Order of two Bloch levels at X in a tetragonal lattice with space group P4̄2m

A particle in the infinite continuum has H = −∇² + V, with

V = −0.3 C₁ − 0.3 C₂ + 0.4 C₃ + 0.4 C₄
C₁ = cos x + cos y
C₂ = cos z
C₃ = cos x cos y
C₄ = sin x sin y sin z

The coordinates are the phases bᵢ·r of the cell's reciprocal basis, so ∇² = ∂x² + ∂y² + 1.5∂z², with energies in units of ħ²b₁²/2m. Reciprocal vectors G = (h, j, l) have integer entries, and |G|² = h² + j² + 1.5l².

At Bloch vector k = (1/2, 0, 0), sector A is even under (x, y, z) → (−x, −y, z) and (−x, y, −z). Sector B is odd under (−x, −y, z) and (−x, y, −z). Bound their lowest levels, E_A and E_B, and Δ = E_B − E_A.

Bounds are rounded outwards (lower ones down, upper ones up). Percentages and bounds on Δ come from the printed numbers.

Term by term V ≥ −(0.3×2 + 0.3×1 + 0.4×1 + 0.4×1) = −1.7, and subdividing the cell proves V ≥ v = −0.701.

Sector A has symmetrized waves of kinetic energy 0.25, 1.25, 1.75, …, of which 13 are needed.

function | kinetic energy t | mean square
f₁ = cos(x/2) | 0.25 | 1/2
f₂ = cos(x/2) cos y | 1.25 | 1/4
f₃ = cos(x/2) cos z | 1.75 | 1/4
f₄ = cos(3x/2) | 2.25 | 1/2
f₅ = cos(x/2) cos y cos z | 2.75 | 1/8
f₆ = sin(x/2) sin y sin z | 2.75 | 1/8
f₇ = cos(3x/2) cos y | 3.25 | 1/4
f₈ = cos(3x/2) cos z | 3.75 | 1/4
f₉ = cos(3x/2) cos y cos z | 4.75 | 1/8
f₁₀ = sin(3x/2) sin y sin z | 4.75 | 1/8
f₁₁ = cos(x/2) cos 2z | 6.25 | 1/4
f₁₂ = sin(x/2) sin y sin 2z | 7.25 | 1/8
f₁₃ = sin(3x/2) sin y sin 2z | 9.25 | 1/8

C₁f₁ = (1/2) f₁ + f₂ + (1/2) f₄
C₂f₁ = f₃
C₃f₁ = (1/2) f₂ + (1/2) f₇
C₄f₁ = (1/2) f₆ + (1/2) f₁₀
Vf₁ = −0.15 f₁ − 0.1 f₂ − 0.3 f₃ − 0.15 f₄ + 0.2 f₆ + 0.2 f₇ + 0.2 f₁₀
C₁f₃ = (1/2) f₃ + f₅ + (1/2) f₈
C₂f₃ = (1/2) f₁ + (1/2) f₁₁
C₃f₃ = (1/2) f₅ + (1/2) f₉
C₄f₃ = (1/4) f₁₂ + (1/4) f₁₃
Vf₃ = −0.15 f₁ − 0.15 f₃ − 0.1 f₅ − 0.15 f₈ + 0.2 f₉ − 0.15 f₁₁ + 0.1 f₁₂ + 0.1 f₁₃

So f₁ has energy θ = 0.25 − 0.15 = 0.1, and squared couplings (after normalization) w₂ = 0.1²/2 = 0.005, w₃ = 0.3²/2 = 0.045, w₄ = 0.15² = 0.0225, w₆ = 0.2²/4 = 0.01, w₇ = 0.2²/2 = 0.02 and w₁₀ = 0.2²/4 = 0.01. Orthogonal to f₁ and f₃, H ≥ t + v ≥ 1.25 − 0.701 = 0.549. So E = 0.031 is a lower bound if the Schur complement of H − E on f₁ and f₃ is nonnegative. Each other function lowers that by at most the product of its couplings over t + v − E, which leaves 1/2 × [[a, b], [b, c]], with
a = 0.069 − 0.005/0.518 − 0.0225/1.518 − 0.01/2.018 − 0.02/2.518 − 0.01/4.018 ≥ 0.02913
c = 0.7845 − 0.0025/2.018 − 0.01125/3.018 − 0.01/4.018 − 0.01125/5.518 − 0.0025/6.518 − 0.0025/8.518 ≥ 0.77432
b = −0.15
As a > 0 and ac ≥ b², E_A ≥ 0.031. From above, f₁ + u f₃ has energy (0.1 − 0.3 u + 0.8 u²)/(1 + 0.5 u²), and u = 0.2 gives E_A ≤ 0.0706.

Sector B starts at t = 0.25, 1.25, 1.75, …, of which twelve are needed.

function | t | mean square
g₁ = sin(x/2) | 0.25 | 1/2
g₂ = sin(x/2) cos y | 1.25 | 1/4
g₃ = sin(x/2) cos z | 1.75 | 1/4
g₄ = sin(3x/2) | 2.25 | 1/2
g₅ = cos(x/2) sin y sin z | 2.75 | 1/8
g₆ = sin(x/2) cos y cos z | 2.75 | 1/8
g₇ = sin(3x/2) cos y | 3.25 | 1/4
g₈ = sin(x/2) cos 2y | 4.25 | 1/4
g₉ = cos(3x/2) sin y sin z | 4.75 | 1/8
g₁₀ = cos(x/2) sin 2y sin z | 5.75 | 1/8
g₁₁ = sin(3x/2) cos 2y | 6.25 | 1/4
g₁₂ = cos(3x/2) sin 2y sin z | 7.75 | 1/8

C₁g₁ = −(1/2) g₁ + g₂ + (1/2) g₄
C₂g₁ = g₃
C₃g₁ = −(1/2) g₂ + (1/2) g₇
C₄g₁ = (1/2) g₅ − (1/2) g₉
Vg₁ = 0.15 g₁ − 0.5 g₂ − 0.3 g₃ − 0.15 g₄ + 0.2 g₅ + 0.2 g₇ − 0.2 g₉
C₁g₂ = (1/2) g₁ − (1/2) g₂ + (1/2) g₇ + (1/2) g₈
C₂g₂ = g₆
C₃g₂ = −(1/4) g₁ + (1/4) g₄ − (1/4) g₈ + (1/4) g₁₁
C₄g₂ = (1/4) g₁₀ − (1/4) g₁₂
Vg₂ = −0.25 g₁ + 0.15 g₂ + 0.1 g₄ − 0.3 g₆ − 0.15 g₇ − 0.25 g₈ + 0.1 g₁₀ + 0.1 g₁₁ − 0.1 g₁₂

Here θ = 0.25 + 0.15 = 0.4, and w₂ = 0.5²/2 = 0.125, w₃ = 0.3²/2 = 0.045, w₄ = 0.15² = 0.0225, w₅ = 0.2²/4 = 0.01, w₇ = 0.2²/2 = 0.02 and w₉ = 0.2²/4 = 0.01. Keeping g₁ and g₂, with E = 0.215 below 1.75 − 0.701:
a = 0.185 − 0.045/0.834 − 0.0225/1.334 − 0.01/1.834 − 0.02/2.334 − 0.01/3.834 ≥ 0.0975
c = 0.5925 − 0.01/1.334 − 0.0225/1.834 − 0.01125/2.334 − 0.03125/3.334 − 0.0025/4.834 − 0.005/5.334 − 0.0025/6.834 ≥ 0.5567
|b| = |−0.25 + 0.015/1.334 + 0.015/2.334| ≤ 0.2324
As a > 0 and ac ≥ b², E_B ≥ 0.215. From above, g₁ + u g₂ has energy (0.4 − 0.5 u + 0.7 u²)/(1 + 0.5 u²), and u = 0.45 gives E_B ≤ 0.288.

So far 0.1444 ≤ Δ ≤ 0.257, which already puts A lower. Now let P project on a sector's n functions of least kinetic energy, listed above or not. Ritz's upper bound ignores the rest. Schur's lower bound keeps the couplings to them, but lowers V to −0.701 among them. Aronszajn's lowers W = V + 0.701 ≥ 0 to WP(PWP)⁻¹PW, and also bounds the second level, which Temple's inequality needs.

sector | n | Ritz (upper) | Schur | Aronszajn | Temple | (upper − best lower)/splitting | time
A | 1 | 0.100 | 0.017 | 0.027 | −0.144 | 37% | 5 ms
A | 3 | 0.066 | 0.038 | 0.040 | 0.005 | 13% | 5 ms
A | 7 | 0.0495 | 0.0459 | 0.0461 | 0.0355 | 1.7% | 5 ms
A | 16 | 0.04664 | 0.04653 | 0.04653 | 0.04588 | 0.056% | 6 ms
A | 36 | 0.04654204 | 0.04654125 | 0.04654126 | 0.04653227 | 0.00040% | 9 ms
B | 1 | 0.40 | 0.06 | 0.13 | −0.19 | 137% | 5 ms
B | 3 | 0.263 | 0.235 | 0.237 | 0.209 | 13% | 5 ms
B | 7 | 0.2469 | 0.2423 | 0.2425 | 0.2320 | 2.2% | 5 ms
B | 16 | 0.24336 | 0.24314 | 0.24315 | 0.24210 | 0.11% | 6 ms
B | 36 | 0.2431705 | 0.2431684 | 0.2431684 | 0.2431502 | 0.0011% | 9 ms

Hence 0.19662636 ≤ Δ ≤ 0.19662924, and A is lower. Among all the levels at this k (uncertified), E_A is band 1 and E_B is band 2.

First-order perturbation theory gives Δ = 0.3. Second order gives 0.1 − 0.005/1 − 0.045/1.5 − 0.0225/2 − 0.01/2.5 − 0.02/3 − 0.01/4.5 ≈ 0.0409 for A, which is provably too low, by about 2.9% of |Δ|. For B it gives 0.4 − 0.125/1 − 0.045/1.5 − 0.0225/2 − 0.01/2.5 − 0.02/3 − 0.01/4.5 ≈ 0.2209, which is provably too low, by about 11% of |Δ|.

Against E_B ≈ 0.243169 (from a more precise calculation), at n = 7 the Ritz value, 0.246891, is 0.003722 too high and the Schur bound, 0.242364, is 0.000805 too low. The omitted part of the state has mean kinetic energy 4.7 and mean potential 0.08 (uncertified), where the bound assumes −0.701. Giving every omitted function the least of their kinetic energies, 3.75, makes the Schur bound 0.240702, which multiplies its error by 3.1. Using the floor −1.7 instead makes the Schur bound 0.240652, which multiplies its error by 3.1.